Rotating before bounding: eight Majorana fermions with nine couplings

The γᵢ are Hermitian, with γᵢγⱼ + γⱼγᵢ = 2δᵢⱼ, and act on 16 states, of both fermion parities. A string is a Hermitian product such as iγ₁γ₂, and squares to 1. Enclose the lowest eigenvalue E₀ of
  (a) H = 3iγ₄γ₅ + iγ₅γ₆ − 4γ₁γ₂γ₄γ₇ + 3γ₁γ₂γ₅γ₇ − 2γ₁γ₃γ₅γ₆ − 2γ₁γ₃γ₆γ₇ + γ₂γ₃γ₄γ₇ − γ₂γ₃γ₇γ₈ + 4γ₂γ₆γ₇γ₈
  (b) H = 2iγ₄γ₅ − iγ₅γ₆ − 2γ₁γ₂γ₄γ₇ − γ₁γ₂γ₅γ₇ + γ₁γ₃γ₅γ₆ + 2γ₁γ₃γ₆γ₇ + γ₂γ₃γ₄γ₇ − 2γ₂γ₃γ₇γ₈ + 2γ₂γ₆γ₇γ₈

Bounds, including intermediate ones, are rounded outwards (lower ones down, upper ones up). Percentages come from the rounded numbers as printed.

(a) A sum Σ aP of mutually anticommuting strings squares to Σ a², so it is at least −√(Σ a²). Splitting the terms into such groups,
  3iγ₄γ₅ − 4γ₁γ₂γ₄γ₇ + 3γ₁γ₂γ₅γ₇ ≥ −√(9 + 16 + 9) = −√34
  iγ₅γ₆ − 2γ₁γ₃γ₆γ₇ ≥ −√(1 + 4) = −√5
  −2γ₁γ₃γ₅γ₆ − γ₂γ₃γ₇γ₈ + 4γ₂γ₆γ₇γ₈ ≥ −√(4 + 1 + 16) = −√21
  γ₂γ₃γ₄γ₇ ≥ −1
and E₀ ≥ −1 − √5 − √21 − √34 ≥ −13.6496.

A unitary U = exp(iθG/2) keeps the spectrum but changes this bound, so G and θ can be chosen to improve it. A string P that anticommutes with G becomes U†PU = cP + i·sPG, where c = cos θ and s = sin θ. G = iγ₄γ₅ with c = 0.6, s = 0.8 sends
  iγ₅γ₆ → (3i/5)γ₅γ₆ + (4i/5)γ₄γ₆, −4γ₁γ₂γ₄γ₇ → −2.4γ₁γ₂γ₄γ₇ + 3.2γ₁γ₂γ₅γ₇, 3γ₁γ₂γ₅γ₇ → 1.8γ₁γ₂γ₅γ₇ + 2.4γ₁γ₂γ₄γ₇, −2γ₁γ₃γ₅γ₆ → −1.2γ₁γ₃γ₅γ₆ − 1.6γ₁γ₃γ₄γ₆, γ₂γ₃γ₄γ₇ → 0.6γ₂γ₃γ₄γ₇ − 0.8γ₂γ₃γ₅γ₇
and gives H′ = 3iγ₄γ₅ + (3i/5)γ₅γ₆ + (4i/5)γ₄γ₆ + 5γ₁γ₂γ₅γ₇ − 1.2γ₁γ₃γ₅γ₆ − 1.6γ₁γ₃γ₄γ₆ − 2γ₁γ₃γ₆γ₇ + 0.6γ₂γ₃γ₄γ₇ − 0.8γ₂γ₃γ₅γ₇ − γ₂γ₃γ₇γ₈ + 4γ₂γ₆γ₇γ₈.

Grouping again,
  3iγ₄γ₅ − 1.6γ₁γ₃γ₄γ₆ + (3i/5)γ₅γ₆ + 5γ₁γ₂γ₅γ₇ − 0.8γ₂γ₃γ₅γ₇ ≥ −6.129
  (4i/5)γ₄γ₆ − 2γ₁γ₃γ₆γ₇ ≥ −2.155
  −1.2γ₁γ₃γ₅γ₆ − γ₂γ₃γ₇γ₈ + 4γ₂γ₆γ₇γ₈ ≥ −4.295
  0.6γ₂γ₃γ₄γ₇ ≥ −0.6
so E₀ ≥ −13.179.

For an upper bound, use the original H and start from the uniform mixture with γ₁γ₂γ₄γ₇ = γ₁γ₃γ₆γ₇ = 1, γ₂γ₆γ₇γ₈ = −1. Apply U in turn for
  G = iγ₄γ₅, c₁ = 4/5, s₁ = −3/5
  G = γ₁γ₂γ₅γ₇, c₂ = 4/5, s₂ = 3/5
  G = iγ₅γ₇, c₃ = 40/41, s₃ = 9/41
  G = iγ₃γ₆, c₄ = 40/41, s₄ = 9/41
Only products of the fixed strings have nonzero means in the starting state, so ⟨iγ₄γ₅⟩ = −c₁s₂c₃ = −96/205, ⟨iγ₅γ₆⟩ = ⟨γ₂γ₃γ₄γ₇⟩ = 0, ⟨γ₁γ₂γ₄γ₇⟩ = c₁c₂c₃ = 128/205, ⟨γ₁γ₂γ₅γ₇⟩ = s₁ = −3/5, ⟨γ₁γ₃γ₅γ₆⟩ = s₃ = 9/41, ⟨γ₁γ₃γ₆γ₇⟩ = c₃ = 40/41, ⟨γ₂γ₃γ₇γ₈⟩ = c₃s₄ = 360/1681, ⟨γ₂γ₆γ₇γ₈⟩ = −c₃c₄ = −1600/1681. This gives ⟨H⟩ = 3·(−96/205) − 4·(128/205) + 3·(−3/5) − 2·(9/41) − 2·(40/41) − 360/1681 + 4·(−1600/1681) ≤ −12.1140.

Hence −13.179 ≤ E₀ ≤ −12.1140, a gap of 8.8% of the trial energy's depth below the spectrum's mean (at 0). Numerically (uncertified) E₀ ≈ −12.8416, so the upper bound has 68% of the slack.

(b) Grouping the terms,
  2iγ₄γ₅ + γ₁γ₃γ₅γ₆ − 2γ₁γ₂γ₄γ₇ + γ₂γ₃γ₄γ₇ ≥ −√(4 + 1 + 4 + 1) = −√10
  −iγ₅γ₆ + 2γ₁γ₃γ₆γ₇ ≥ −√(1 + 4) = −√5
  −2γ₂γ₃γ₇γ₈ + 2γ₂γ₆γ₇γ₈ ≥ −√(4 + 4) = −2√2
  −γ₁γ₂γ₅γ₇ ≥ −1
and E₀ ≥ −1 − 2√2 − √5 − √10 ≥ −9.2268.

G = γ₁γ₂γ₄γ₇ with c = 0.96, s = 0.28 sends
  2iγ₄γ₅ → (48i/25)γ₄γ₅ + 0.56γ₁γ₂γ₅γ₇, −γ₁γ₂γ₅γ₇ → −0.96γ₁γ₂γ₅γ₇ + (7i/25)γ₄γ₅, γ₁γ₃γ₅γ₆ → 0.96γ₁γ₃γ₅γ₆ + (7i/25)γ₂γ₃γ₄γ₅γ₆γ₇, γ₂γ₃γ₄γ₇ → 0.96γ₂γ₃γ₄γ₇ + (7i/25)γ₁γ₃
and gives H′ = (11i/5)γ₄γ₅ − 0.4γ₁γ₂γ₅γ₇ − iγ₅γ₆ − 2γ₁γ₂γ₄γ₇ + 0.96γ₁γ₃γ₅γ₆ + (7i/25)γ₂γ₃γ₄γ₅γ₆γ₇ + 2γ₁γ₃γ₆γ₇ + 0.96γ₂γ₃γ₄γ₇ + (7i/25)γ₁γ₃ − 2γ₂γ₃γ₇γ₈ + 2γ₂γ₆γ₇γ₈.

Grouping again,
  (7i/25)γ₁γ₃ − 0.4γ₁γ₂γ₅γ₇ ≥ −0.489
  (11i/5)γ₄γ₅ + 0.96γ₁γ₃γ₅γ₆ − 2γ₁γ₂γ₄γ₇ + 0.96γ₂γ₃γ₄γ₇ ≥ −3.269
  −iγ₅γ₆ + 2γ₁γ₃γ₆γ₇ ≥ −2.237
  (7i/25)γ₂γ₃γ₄γ₅γ₆γ₇ − 2γ₂γ₃γ₇γ₈ + 2γ₂γ₆γ₇γ₈ ≥ −2.843
so E₀ ≥ −8.838.

For an upper bound, use the original H and start from the uniform mixture with iγ₄γ₅ = γ₁γ₃γ₆γ₇ = γ₂γ₆γ₇γ₈ = −1. Apply U in turn for
  G = iγ₃γ₆, c₁ = 21/29, s₁ = 20/29
  G = γ₁γ₂γ₅γ₇, c₂ = 21/29, s₂ = −20/29
  G = γ₁γ₂γ₄γ₇, c₃ = 15/17, s₃ = 8/17
  G = γ₁γ₃γ₅γ₇, c₄ = 40/41, s₄ = −9/41
Then ⟨iγ₄γ₅⟩ = −c₂c₃c₄ = −12600/20213, ⟨iγ₅γ₆⟩ = −s₄ = 9/41, ⟨γ₁γ₂γ₄γ₇⟩ = −s₂ = 20/29, ⟨γ₁γ₂γ₅γ₇⟩ = c₂s₃c₄ = 6720/20213, ⟨γ₁γ₃γ₅γ₆⟩ = ⟨γ₂γ₃γ₄γ₇⟩ = 0, ⟨γ₁γ₃γ₆γ₇⟩ = −c₄ = −40/41, ⟨γ₂γ₃γ₇γ₈⟩ = s₁ = 20/29, ⟨γ₂γ₆γ₇γ₈⟩ = −c₁c₄ = −840/1189. This gives ⟨H⟩ = 2·(−12600/20213) − 9/41 − 2·(20/29) − 6720/20213 + 2·(−40/41) − 2·(20/29) + 2·(−840/1189) ≤ −7.9214.

Hence −8.838 ≤ E₀ ≤ −7.9214, a gap of 12% of the trial energy's depth below the spectrum's mean (at 0). Numerically E₀ ≈ −8.3112, so the lower bound has 57% of the slack.